The vorticity at which a superconducting disc nucleates in a uniform field

The linearized Ginzburg–Landau operator H = (−i∇ − A)² acts on the continuum disc r < 1, with ∂ψ/∂r = −½ψ at r = 1. The field is B = 8, plus a line of 0.25 flux quanta at the centre, where ψ vanishes, so A_φ = 0.25/r + 4r. Which angular factor e^(imφ) has the lowest level E, and what is E?

Bounds are rounded outwards (lower ones down, upper ones up). Gaps come from the printed numbers.

The enclosed flux is Φ = 0.25 + 4r² quanta, and sector m has the potential (m − Φ)²/r². Since 0.25 ≤ Φ ≤ 4.25, any m < 0 or m > 5 has a higher potential everywhere than the nearer of those two, and can't be lowest. Put x = r² and write the radial function as r^|m − 0.25| f(x). For f > 0 obeying the boundary conditions, a sector's lowest level lies within the range of Hf/f (Barta). When its numerator and denominator are expanded in x^j(1 − x)^(n − j), with n the larger degree, Hf/f is a weighted mean of the ratios of their coefficients. Numerical solutions suggest separating the sectors at 5.5.

m = 2: Hf = −4x f″ − 11f′ − (14 − 16x)f, with f′(1) = −(9/8)f(1).
  f = 33 − 50x + 36x² − 13x³ + 2x⁴, f′ = −50 + 72x − 39x² + 8x³,
  Hf/f = (88 + 148x − 563x² + 574x³ − 236x⁴ + 32x⁵)/(33 − 50x + 36x² − 13x³ + 2x⁴).
The ratios are 88/33 ≈ 2.67, 588/115 ≈ 5.11, 909/166 ≈ 5.48, 653/125 ≈ 5.22, 255/49 ≈ 5.20, 43/8 ≈ 5.38, all below 5.5.

m = 0: Hf = −4x f″ − 5f′ + (2 + 16x)f, with f′(1) = −(3/8)f(1).
  f = 15 − 11x + 4x², f′ = −11 + 8x,
  Hf/f = (85 + 146x − 168x² + 64x³)/(15 − 11x + 4x²).
The ratios are 85/15 ≈ 5.67, 401/34 ≈ 11.79, 379/27 ≈ 14.04, 127/8 ≈ 15.88, all above 5.5.

m = 1: Hf = −4x f″ − 7f′ − (6 − 16x)f, with f′(1) = −(5/8)f(1).
  f = 57 − 95x + 89x² − 50x³ + 18x⁴ − 3x⁵, f′ = −95 + 178x − 150x² + 72x³ − 15x⁴,
  Hf/f = (323 − 476x + 196x² + 356x³ − 563x⁴ + 306x⁵ − 48x⁶)/(57 − 95x + 89x² − 50x³ + 18x⁴ − 3x⁵).
The ratios are 323/57 ≈ 5.67, 1462/247 ≈ 5.92, 2661/469 ≈ 5.67, 2840/496 ≈ 5.73, 1766/307 ≈ 5.75, 590/106 ≈ 5.57, 94/16 ≈ 5.88, all above 5.5.

m = 3: Hf = −4x f″ − 15f′ − (22 − 16x)f, with f′(1) = −(13/8)f(1).
  f = 47 − 88x + 85x² − 53x³ + 21x⁴ − 4x⁵, f′ = −88 + 170x − 159x² + 84x³ − 20x⁴,
  Hf/f = (286 − 542x + 379x² + 258x³ − 690x⁴ + 424x⁵ − 64x⁶)/(47 − 88x + 85x² − 53x³ + 21x⁴ − 4x⁵).
The ratios are 286/47 ≈ 6.09, 1174/194 ≈ 6.05, 1959/350 ≈ 5.60, 2074/347 ≈ 5.98, 1228/197 ≈ 6.23, 340/61 ≈ 5.57, 51/8 ≈ 6.38, all above 5.5.

m = 4: Hf = −4x f″ − 19f′ − (30 − 16x)f, with f′(1) = −(17/8)f(1).
  f = 61 − 117x + 101x² − 46x³ + 9x⁴, f′ = −117 + 202x − 138x² + 36x³,
  Hf/f = (393 − 160x − 1176x² + 1880x³ − 1006x⁴ + 144x⁵)/(61 − 117x + 101x² − 46x³ + 9x⁴).
The ratios are 393/61 ≈ 6.44, 1805/188 ≈ 9.60, 2114/243 ≈ 8.70, 1322/165 ≈ 8.01, 551/57 ≈ 9.67, 75/8 ≈ 9.38, all above 5.5.

m = 5: Hf = −4x f″ − 23f′ − (38 − 16x)f, with f′(1) = −(21/8)f(1).
  f = 77 − 151x + 125x² − 52x³ + 9x⁴, f′ = −151 + 250x − 156x² + 36x³,
  Hf/f = (547 + 220x − 2330x² + 2716x³ − 1174x⁴ + 144x⁵)/(77 − 151x + 125x² − 52x³ + 9x⁴).
The ratios are 547/77 ≈ 7.10, 2955/234 ≈ 12.63, 4020/291 ≈ 13.81, 2516/187 ≈ 13.45, 883/61 ≈ 14.48, 123/8 ≈ 15.38, all above 5.5.

So the ground state has m = 2. Polynomials fitted to flatten Hf/f about the numerical energies, checked exactly, for it and for m = 1, which lies about 0.734 higher:
degree | E ≥ | E ≤ | m = 1 level ≥ | ≤ | E's gap/splitting | seconds
3 | 3.8 | 5.9 | 4.7 | 6.4 | 2.9 | 0.01
4 | 4.85 | 5.16 | 5.61 | 5.84 | 0.42 | 0.02
6 | 5.0084 | 5.0117 | 5.7425 | 5.7451 | 0.0045 | 0.02
8 | 5.010052 | 5.010070 | 5.743819 | 5.743835 | 2.5e-5 | 0.03
11 | 5.0100608497 | 5.0100608524 | 5.7438271401 | 5.7438271426 | 3.7e-9 | 0.05

The candidate sectors' lowest levels are about 10.522 (m = 0), 5.744 (m = 1), 5.010 (m = 2), 5.980 (m = 3), 8.930 (m = 4) and 13.957 (m = 5). The commutator bound H ≥ B would claim 8, which is false here: it omits a boundary term.

The lowest sector as B is scaled, with the flux line fixed:
factor | m | lower | upper
0.3 | 1 | 2.5069 | 2.5070
0.55 | 1 | 2.8622 | 2.8623
0.85 | 2 | 4.4669 | 4.4670
1 | 2 | 5.0100 | 5.0101
1.1 | 2 | 5.5613 | 5.5614